3-state Potts model on the compressed body-centred tetragonal lattice, with J₁, J₂, J₃, J₄ and J₆

The infinite compressed body-centred tetragonal lattice consists of the integer points (x, y, z) with all three coordinates even or all odd, with metric R² = 2x² + 2y² + z². Each site has one of 3 colours s, and H = Σ J δ(sᵢ, sⱼ), counting each pair once, with couplings labelled by symmetry class.

class | R² | example | pairs per site
1 | 4 | (0,0,0) to (0,0,2) | 1
2 | 5 | (0,0,0) to (1,1,1) | 4
3 | 8 | (0,0,0) to (2,0,0) | 2
4 | 12 | (0,0,0) to (2,0,2) | 4
6 | 16 | (0,0,0) to (2,2,0), Δz = 0 | 2

Bound the ground-state energy per site, E₀, for (J₁, J₂, J₃, J₄, J₆) = (5, 1, −3, 4, 5), (10, −5, 8, 2, 1), (−3, 1, 3, 2, 3) and (3, 1, 2, 2, −1).

With spatial averages P = ⟨δ(sᵢ, sⱼ)⟩, the energy per site is E = J₁P₁ + 4J₂P₂ + 2J₃P₃ + 4J₄P₄ + 2J₆P₆. An inequality that holds in every state of a small cluster can be averaged over all the cluster's symmetry images. That makes it a linear constraint on these moments in any configuration, periodic or not. Below, a, b, c, … are the values on a cluster's sites, in order, and brackets give the classes of their pairs. Each step adds a constraint that the last optimum violates, and minimizes E again. The steps were picked from a wider search, with the final certificate known.

For (5, 1, −3, 4, 5), E = 5P₁ + 4P₂ − 6P₃ + 16P₄ + 10P₆. Term by term, E ≥ −6 at the moments (P₁, P₂, P₃, P₄, P₆) = (0, 0, 1, 0, 0).
On the right triangle a (0,0,0), b (2,0,0), c (0,2,0) [ab, ac in class 3; bc in 6], weights −1, 1, 1 give ⟨Σ N²⟩ = 3 − 4P₃ + 2P₆ ≥ 1, or L₁ = 1 − 2P₃ + P₆ ≥ 0. Here N is the total weight of the sites of one colour, and 3 integers with a given sum have the least Σ N² when as equal as possible. It was −1 at the last optimum; now linear programming gives E ≥ −3 at (0, 0, 1/2, 0, 0).
On the tetrahedron a (0,0,0), b (2,2,0), c (2,0,2), d (0,2,2) [ac, ad, bc, bd in 4; ab, cd in 6], unit weights give ⟨Σ N²⟩ = 4 + 8P₄ + 4P₆ ≥ 4+1+1, or L₂ = −1 + 4P₄ + 2P₆ ≥ 0. It was −1; now E ≥ 1/2 at (0, 0, 3/4, 0, 1/2).
On the tetrahedron a (2,0,0), b (0,2,0), c (1,1,1), d (0,0,2) [ac, bc, cd in 2; ad, bd in 4; ab in 6], unit weights give ⟨Σ N²⟩ = 4 + 6P₂ + 4P₄ + 2P₆ ≥ 4+1+1, or L₃ = −1 + 3P₂ + 2P₄ + P₆ ≥ 0. It was −1/2; now E ≥ 7/6 at (0, 1/6, 3/4, 0, 1/2).
On a (0,0,0), b (2,2,0), c (1,1,1), d (2,0,2), e (0,2,2) [ac, bc, cd, ce in 2; ad, ae, bd, be in 4; ab, de in 6], unit weights give ⟨Σ N²⟩ = 5 + 8P₂ + 8P₄ + 4P₆ ≥ 4+4+1, or L₄ = −1 + 2P₂ + 2P₄ + P₆ ≥ 0. It was −1/6; now E ≥ 3/2 at (0, 1/4, 3/4, 0, 1/2).
The certificate is E − 3/2 = 3L₁ + (5/2)L₂ + 2L₄ + 5P₁ + 2P₄, in which no term is negative. From above, a search of periodic cells suggests colour 1 where y − 3z ≡ 0, 2 mod 12; colour 2 for 4, 6; otherwise colour 3 (6-site cell). Per cell 0 of 6, 6 of 24, 9 of 12, 0 of 24 and 6 of 12 pairs are alike, which matches the optimum, so E₀ = 3/2.
Relative to the ordering energy (a uniformly random configuration’s energy minus this one’s), 29/3 − 3/2 = 49/6, the gap went 92%, 55%, 12%, 4.1%, 0, and dropping one constraint reopens it to 31% (L₁), 31% (L₂) or 4.1% (L₄). For general couplings the multipliers are −J₃ on L₁, (J₃ + 2J₆ − 2J₂)/2 on L₂, 2J₂ on L₄, J₁ on P₁ and 4J₄ − 2J₃ − 4J₆ on P₄. Varying J₂ alone, the proof holds for 0 ≤ J₂ ≤ 7/2. Above 7/2 the structure is beaten by colour 1 where z ≡ 0 mod 3; colour 2 for 1; otherwise colour 3 (3-site cell), with moments (0, 0, 1, 0, 1).

For (10, −5, 8, 2, 1), E = 10P₁ − 20P₂ + 16P₃ + 8P₄ + 2P₆. With L₁ to L₄, E ≥ −19 at (0, 1, 0, 0, 1/2).
On (0,0,0), (2,0,0), (1,1,1) [ac, bc in 2; ab in 3], weights 1, 1, −1 give ⟨Σ N²⟩ = 3 − 4P₂ + 2P₃ ≥ 1, or L₅ = 1 − 2P₂ + P₃ ≥ 0. It was −1; now E ≥ −9 at (0, 1/2, 0, 0, 1/2).
On the tetrahedron a (0,0,0), b (2,0,0), c (1,1,1), d (0,0,2) [ad in 1; ac, bc, cd in 2; ab in 3; bd in 4], weights 1, 1, −1, 1 give ⟨Σ N²⟩ = 4 + 2P₁ − 6P₂ + 2P₃ + 2P₄ ≥ 1+1, or L₆ = 1 + P₁ − 3P₂ + P₃ + P₄ ≥ 0. It was −1/2; now E ≥ −19/3 at (0, 5/12, 0, 1/4, 0).
On the square a (0,0,0), b (2,0,0), c (0,2,0), d (2,2,0) [ab, ac, bd, cd in 3; ad, bc in 6], unit weights give ⟨Σ N²⟩ = 4 + 8P₃ + 4P₆ ≥ 4+1+1, or L₇ = −1 + 4P₃ + 2P₆ ≥ 0. It was −1; now E ≥ −17/3 at (0, 1/3, 0, 0, 1/2).
On the rectangle a (0,0,0), b (2,0,0), c (0,0,2), d (2,0,2) [ac, bd in 1; ab, cd in 3; ad, bc in 4], unit weights give ⟨Σ N²⟩ = 4 + 4P₁ + 4P₃ + 4P₄ ≥ 4+1+1, or L₈ = −1 + 2P₁ + 2P₃ + 2P₄ ≥ 0. It was −1; now E ≥ −5 at (0, 1/2, 0, 1/2, 1/2).
On a (0,0,0), b (2,0,0), c (1,−1,1), d (1,1,1), e (0,0,2) [ae in 1; ac, ad, bc, bd, ce, de in 2; ab, cd in 3; be in 4], weights 1, 1, −1, −1, 1 give ⟨Σ N²⟩ = 5 + 2P₁ − 12P₂ + 4P₃ + 2P₄ ≥ 1, or L₉ = 2 + P₁ − 6P₂ + 2P₃ + P₄ ≥ 0. It was −1/2; now E ≥ −10/3 at (0, 5/12, 0, 1/2, 1/2).
On the octahedron a (0,0,0), b (2,0,0), c (1,−1,1), d (1,1,1), e (0,0,2), f (2,0,2) [ae, bf in 1; ac, ad, bc, bd, ce, cf, de, df in 2; ab, cd, ef in 3; af, be in 4], weights 1, 1, −1, −1, 1, 1 give ⟨Σ N²⟩ = 6 + 4P₁ − 16P₂ + 6P₃ + 4P₄ ≥ 1+1, or L₁₀ = 2 + 2P₁ − 8P₂ + 3P₃ + 2P₄ ≥ 0. It was −1/3; now E ≥ −5/2 at (0, 3/8, 0, 1/2, 1/2).
The certificate is E + 5/2 = L₇ + (3/2)L₈ + (5/2)L₁₀ + 2P₁ + (3/2)P₃. Take colour 1 where x + y + z ≡ 0, 1 mod 6; colour 2 for 4, 5; otherwise colour 3 (6-site cell). Per cell 0 of 6, 9 of 24, 0 of 12, 12 of 24 and 6 of 12 pairs are alike, which matches the optimum, so E₀ = −5/2.
Relative to the ordering energy, 16/3 + 5/2 = 47/6, the gap went 211%, 83%, 49%, 40%, 32%, 11%, 0, and dropping one constraint reopens it to 13% (L₇), 19% (L₈) or 11% (L₁₀). As P₄ = 1/2 + (1/2)L₈ − P₁ − P₃, any configuration within ε of E₀ has 1/2 − (2/3)ε ≤ P₄ ≤ 1/2 + (1/3)ε.

For (−3, 1, 3, 2, 3), E = −3P₁ + 4P₂ + 6P₃ + 8P₄ + 6P₆. With L₁ to L₁₀, E ≥ 1 at (1, 1/4, 0, 0, 1/2).
The certificate is E − 1 = L₂ + 2L₄ + L₇ + 3(1 − P₁) + 2P₃. Take colour 1 where 2x + y ≡ 0, 1 mod 6; colour 2 for 2, 3; otherwise colour 3 (6-site cell). Per cell 6 of 6, 6 of 24, 0 of 12, 0 of 24 and 6 of 12 pairs are alike, which matches the optimum, so E₀ = 1.
Relative to the ordering energy, 7 − 1 = 6, dropping one constraint reopens the gap to 8.3% (L₂), 5.6% (L₄) or 17% (L₇). For general couplings the multipliers are J₄ − J₂ on L₂, 2J₂ on L₄, J₆ − J₄ on L₇, −J₁ on (1 − P₁) and 2J₃ + 4J₄ − 4J₆ on P₃. Varying J₂ alone, the proof holds for 0 ≤ J₂ ≤ 2. Below 0 the structure is beaten by colour 1 where x − y ≡ 0 mod 3; colour 2 for 2; otherwise colour 3 (3-site cell), with moments (1, 1/2, 0, 0, 1/2).

For (3, 1, 2, 2, −1), E = 3P₁ + 4P₂ + 4P₃ + 8P₄ − 2P₆. With L₁ to L₁₀, E ≥ −1/2 at (1/2, 0, 0, 0, 1).
On the rhombus a (1,−1,−1), b (0,0,0), c (2,0,0), d (1,1,1) [ab, ac, bd, cd in 2; bc in 3; ad in 4], unit weights give ⟨Σ N²⟩ = 4 + 8P₂ + 2P₃ + 2P₄ ≥ 4+1+1, or L₁₁ = −1 + 4P₂ + P₃ + P₄ ≥ 0. It was −1; now E ≥ 1/2 at (0, 1/8, 1/2, 0, 1).
The certificate is E − 1/2 = (3/2)L₈ + L₁₁ + 4P₄ + 2(1 − P₆). Take colour 1 where 3x + 3y + z ≡ 0, 1, 3, 10 mod 12; colour 2 for 6, 8, 9, 11; otherwise colour 3 (12-site cell). Per cell 6 of 12, 12 of 48, 0 of 24, 0 of 48 and 24 of 24 pairs are alike, and the moments are (1/2, 1/4, 0, 0, 1), so E₀ = 1/2.
Relative to the ordering energy, 17/3 − 1/2 = 31/6, the gap went 19%, 0, and dropping one constraint reopens it to 29% (L₈) or 19% (L₁₁). The simpler choice of colour 1 at (0,0,0), (1,1,1); colour 2 at (1,3,1), (0,0,2), (1,3,3); otherwise colour 3, with periods (2,2,0), (2,−2,0), (0,0,4) (8-site cell) has moments (1/2, 5/16, 0, 0, 1), so the certificate's nonzero term is L₁₁ = 1/4, and it lies 1/4 above the lower bound.

The searches whose results were kept took 0.04 s, with candidate clusters and inequalities already listed.